Slowest relaxation of a stirred mixture of 4 species

N particles react by
A + B ⇌ A + D, k = 1 forward, 3 back
A + C ⇌ A + D, k = 2 forward, 2 back
2B ⇌ 2D, k = 1 forward, 9 back
B + C ⇌ C + D, k = 1 forward, 3 back
B + D ⇌ 2C, k = 1 forward, 3 back
B + D ⇌ C + D, k = 1 forward, 3 back
at rates k·nn′/N, or k·n(n − 1)/N for like reactants. Bound the master equation's least nonzero decay rate Δ, over all compositions, as N → ∞.

All bounds are rounded outwards (lower ones down, upper ones up). The percentage width comes from the printed bounds.

Write dp/dt = −Hp/N. Detailed balance holds at A:B:C:D = 1:3:1:1, so H is similar to a sum of positive terms hᵢⱼ, one for each pair of particles. It conserves n(B) + n(C) + n(D). Two particles: H = [[1,0,−3], [0,2,−2], [−1,−2,5]] on AB,AC,AD; H = [[2,−18], [−2,18]] on BB,DD; H = [[1,0,0,−3], [0,2,−6,−3], [0,−1,6,0], [−1,−1,0,6]] on BC,BD,CC,CD; and H = 0 on any other pair. So a pair term has norm 20.

Upper bounds. The fractions obey a′ = 0, b′ = −ab + 3ad − 2b² − bc − 2bd + 3c² + 6cd + 18d², c′ = −2ac + 2ad + 3bd − 6c² − 3cd, d′ = ab + 2ac − 5ad + 2b² + bc − bd + 3c² − 3cd − 18d². Near an equilibrium, linear observables are eigenfunctions up to an error of order 1/√N, so each nonzero eigenvalue x of the linearized dynamics is at least Δ. Among the species present, its matrix is minus the Jacobian. For absent species it is instead minus the rate matrix of one such particle in that background, which counts as lost when a reaction leaves two of them. A search for equilibria with low x gave these examples. By composition A:B:C:D,
1:0:0:0 has [[0,0,0,0], [0,1,0,−3], [0,0,2,−2], [0,−1,−2,5]], x²(x² − 8x + 10) = 0, so Δ ≤ 4 − √6 ≤ 1.55052.
0:3:1:1 has [[0,0,0,0], [0,15,−9,−36], [0,−3,15,−6], [0,−12,−6,42]]/5, x²(5x² − 72x + 198) = 0, so Δ ≤ (36 − 3√34)/5 ≤ 3.702.
6:3:1:1 has [[0,0,0,0], [0,21,−9,−54], [0,−3,27,−18], [0,−18,−18,72]]/11, x²(11x − 30)(11x − 90) = 0, so Δ ≤ 30/11.
1:3:1:1 has [[0,0,0,0], [0,16,−9,−39], [0,−3,17,−8], [0,−13,−8,47]]/6, x²(36x² − 480x + 1225) = 0, so Δ ≤ (40 − 5√15)/6 ≤ 3.440.
1:6:2:2 has [[0,0,0,0], [0,31,−18,−75], [0,−6,32,−14], [0,−25,−14,89]]/11, x²(121x² − 1672x + 4420) = 0, so Δ ≤ (76 − 2√339)/11 ≤ 3.562.

Lower bounds. H² sums products of pair terms that coincide (≥ 0), share one particle (T) or are disjoint (R ≥ 0). If T + tR ≥ κH for n particles and some fixed t, averaging over the n-subsets of N particles gives T + tR(n − 3)/(N − 3) ≥ κH(N − 2)/(n − 2). For large N the left side is at most H², so Δ ≥ κ/(n − 2). For n = 3, κ is the least generalized eigenvalue away from the zero mode. On the classes of connected states on which H acts:
AAB,AAC,AAD: H = [[2,0,−6], [0,4,−4], [−2,−4,10]], T = [[8,12,−36], [4,16,−28], [−12,−28,64]], κ² − 8κ + 10 = 0, κ = 4 − √6
ABB,ABC,ABD,ACC,ACD,ADD: H = [[4,0,−3,0,0,−18], [0,4,−2,0,−6,0], [−2,−2,8,−6,−3,−6], [0,0,−1,10,−2,0], [0,−2,−1,−4,13,−4], [−2,0,−1,0,−2,28]], T = [[10,0,0,18,45,−198], [0,16,−7,24,−57,36], [0,−7,40,−48,−9,−132], [2,4,−8,56,−32,14], [10,−19,−3,−64,118,−130], [−22,6,−22,14,−65,410]], 1112κ⁵ − 33476κ⁴ + 305737κ³ − 842242κ² − 632586κ + 3420468 = 0, κ = −1.746
BBB,BBC,BBD,BCC,BCD,BDD,CCC,CCD,CDD,DDD: H = [[6,0,0,0,0,−18,0,0,0,0], [0,4,0,0,−3,0,0,0,−18,0], [0,0,6,−6,−3,0,0,0,0,−54], [0,0,−2,8,0,0,0,−6,0,0], [0,−2,−2,0,9,0,−18,−6,−6,0], [−6,0,0,0,0,22,0,−6,−6,0], [0,0,0,0,−1,0,18,0,0,0], [0,0,0,−2,−1,−2,0,18,0,0], [0,−2,0,0,−1,−2,0,0,30,0], [0,0,−2,0,0,0,0,0,0,54]], T = [[24,0,0,0,0,−144,0,108,108,0], [0,10,0,0,0,36,54,18,−234,0], [0,0,96,−36,−21,0,54,54,18,−2160], [0,0,−12,38,6,12,0,−114,0,108], [0,0,−14,12,64,18,−342,−114,−156,108], [−48,12,0,12,9,230,0,−192,−264,0], [0,2,2,0,−19,0,216,0,6,0], [12,2,6,−38,−19,−64,0,228,12,0], [12,−26,2,0,−26,−88,18,12,510,0], [0,0,−80,12,6,0,0,0,0,1944]], κ = −8.278
That proves nothing.
For n = 4, t = 1, κ is the least generalized eigenvalue away from the zero mode. On the classes of connected states on which H acts:
AAAB,AAAC,AAAD: H = [[3,0,−9], [0,6,−6], [−3,−6,15]], T + R = [[24,36,−108], [12,48,−84], [−36,−84,192]], κ² − 16κ + 40 = 0, κ = 8 − 2√6
AABB,AABC,AABD,AACC,AACD,AADD: H = [[6,0,−6,0,0,−18], [0,7,−4,0,−9,0], [−4,−4,14,−6,−3,−12], [0,0,−1,14,−4,0], [0,−3,−1,−8,20,−8], [−2,0,−2,0,−4,38]], T + R = [[40,12,−48,36,90,−360], [8,64,−50,72,−174,120], [−32,−50,184,−96,18,−456], [4,12,−16,160,−108,44], [20,−58,6,−216,372,−396], [−40,20,−76,44,−198,1048]], κ = 0.6742
the 10 states connected to ABBB: κ = −1.494
the 15 states connected to BBBB: κ = −6.668
That proves nothing.

Lower bounds on Δ as n grows. Knabe's version uses only the n-particle gap ε and the pair term's norm, and the other columns are κ/(n − 2):
n | largest matrix | gap ε of H ≥ | Knabe (ε − 20)/(n − 2) | t = 0 | t = 1 | t = 100 | seconds
3 | 10 | 0.9206 | none | fails (≈ −8.3) | fails (≈ −8.3) | fails (≈ −8.3) | 0.02
4 | 15 | 2.626 | none | fails (≈ −4.4) | fails (≈ −3.3) | 1.55051 | 0.03
5 | 21 | 5.055 | none | fails (≈ −2.7) | fails (≈ −1.2) | 1.55051 | 0.04
7 | 36 | 9.303 | none | fails (≈ −1.1) | 0.880 | 1.55051 | 0.07
10 | 66 | 13.95 | none | fails (≈ −0.14) | 1.5441 | 1.55051 | 0.1
15 | 136 | 21.7 | 0.130 | 0.450 | 1.55051 | 1.55051 | 0.4
25 | 351 | 37.21 | 0.748 | 0.830 | 1.55051 | 1.55051 | 3

So 1.55051 ≤ Δ ≤ 1.55052, a width of under 0.001% of the upper bound. A worst state (uncertified) at n = 25, t = 100 has mean composition 96:1:3:<1%, against 100:0:0:0% for the best equilibrium above.